Testing a bound from the variance for a Coulomb-plus-linear potential in five dimensions

A particle in five dimensions has H = −∇² + V with V = r/4 − 1/r (ħ²/2m = 1). E₀ is its lowest energy. The ground state has no node, so work among radial states. Here ∇²ψ = ψ″ + 4ψ′/r, with weight r⁴. The state ψ = (1 − r/5)φ with φ = r e^(−r) has mean energy η and variance σ². Let C = η − σ. Prove or refute the claim E₀ ≥ C.

Bounds are rounded outwards (lower ones down, upper ones up), and in the proof C is rounded towards E₀. Gaps and percentages come from the rounded numbers as printed.

For ψ = (1 − r/5)φ with φ = r e^(−r), (H − 1)ψ = (−r²/20 + 13r/20 − 17/5 + 7/r − 4/r²)φ. Averaging over the normalized φ², ⟨rⁿ⁺¹⟩/⟨rⁿ⟩ = (n + 7)/2, so ⟨1/r⁴⟩ = 2/45, ⟨1/r³⟩ = 1/15, ⟨1/r²⟩ = 2/15, ⟨1/r⟩ = 1/3, ⟨r⟩ = 7/2, ⟨r²⟩ = 14, ⟨r³⟩ = 63 and ⟨r⁴⟩ = 315. Then
  ‖ψ‖² = ⟨r²/25 − 2r/5 + 1⟩ = 14/25 − 7/5 + 1 = 4/25
  (ψ, (H − 1)ψ) = ⟨r³/100 − 9r²/50 + 133r/100 − 24/5 + 39/(5r) − 4/r²⟩ = 63/100 − 63/25 + 931/200 − 24/5 + 13/5 − 8/15 = 19/600
  ‖(H − 1)ψ‖² = ⟨r⁴/400 − 13r³/200 + 61r²/80 − 128r/25 + 1053/50 − 264/(5r) + 381/(5r²) − 56/r³ + 16/r⁴⟩ = 63/80 − 819/200 + 427/40 − 448/25 + 1053/50 − 88/5 + 254/25 − 56/15 + 32/45 = 163/3600
so η = 1 + (19/600)/(4/25) = 115/96 and σ² = (163/3600)/(4/25) − (19/96)² = 749/3072. So C = 115/96 − √(749/3072) < 0.7042. Some point of the spectrum lies within σ of η, but it need not be the lowest.

For real W(r), integrating ‖ψ′ + Wψ‖² by parts gives H = A†A + U, with A = d/dr + W and U = V + div W − W², where div W = W′ + 4W/r (it is enough to treat ψ that vanish near r = 0). As A†A ≥ 0, E₀ ≥ inf U, and a number lies under U if the difference can be written with no negative term. With W = a, U = r/4 − a² + (4a − 1)/r, and inf U is largest near a = 0.725. For W = 2/3,
  div W = 8/(3r) and W² = 4/9
  U = r/4 − 4/9 + 5/(3r)
  r(U − 5/6) = r²/4 − 23r/18 + 5/3 = (1/4)(r − 23/9)² + 11/324 ≥ 0
so E₀ ≥ 5/6 > 0.8333. That exceeds C, so the claim is true here.

Upper bound. The mean energy of any trial state is at least E₀. The state ψ = e^(−a²r²/2) has ⟨rⁿ⁺²⟩/⟨rⁿ⟩ = (n + 5)/(2a²) and ⟨r⟩ = 8/(3√π·a), and kinetic energy 5a²/2. So ⟨H⟩ = 5a²/2 + 2/(3√π·a) − 4a/(3√π), which has a minimum near a = 0.479, and a = 1/2 gives E₀ ≤ 5/8 + 4/(3√π) − 2/(3√π) = 5/8 + 2/(3√π) < 1.0012.

A more flexible state does better. Take ψ = (1 + 13r/4)φ with φ = e^(−13r/12), so that ψ′/φ = 13/6 − 169r/48. Averaging over the normalized φ², ⟨rⁿ⁺¹⟩/⟨rⁿ⟩ = 6(n + 5)/13, so ⟨1/r⟩ = 13/24, ⟨r⟩ = 30/13, ⟨r²⟩ = 1080/169 and ⟨r³⟩ = 45360/2197. Then
  norm = ⟨169r²/16 + 13r/2 + 1⟩ = 135/2 + 15 + 1 = 167/2
  kinetic = ⟨28561r²/2304 − 2197r/144 + 169/36⟩ = 2535/32 − 845/24 + 169/36 = 14027/288
  potential = ⟨169r³/64 + 13r²/8 − 165r/16 − 13/2 − 1/r⟩ = 2835/52 + 135/13 − 2475/104 − 13/2 − 13/24 = 2657/78
and E₀ ≤ (14027/288 + 2657/78)/(167/2) < 0.9913.

So 0.8333 ≤ E₀ ≤ 0.9913, a gap of 27% of the kinetic energy (0.578). Numerically (uncertified) E₀ ≈ 0.98711. On the same scale the lower bound misses it by 27%, and the upper bounds 1.0012 and 0.9913 by 2.4% and 0.72%. C ≈ 0.70414 lies below the numerical E₀ by 49% of that scale. The next level in this sector is near 1.67, against η ≈ 1.20.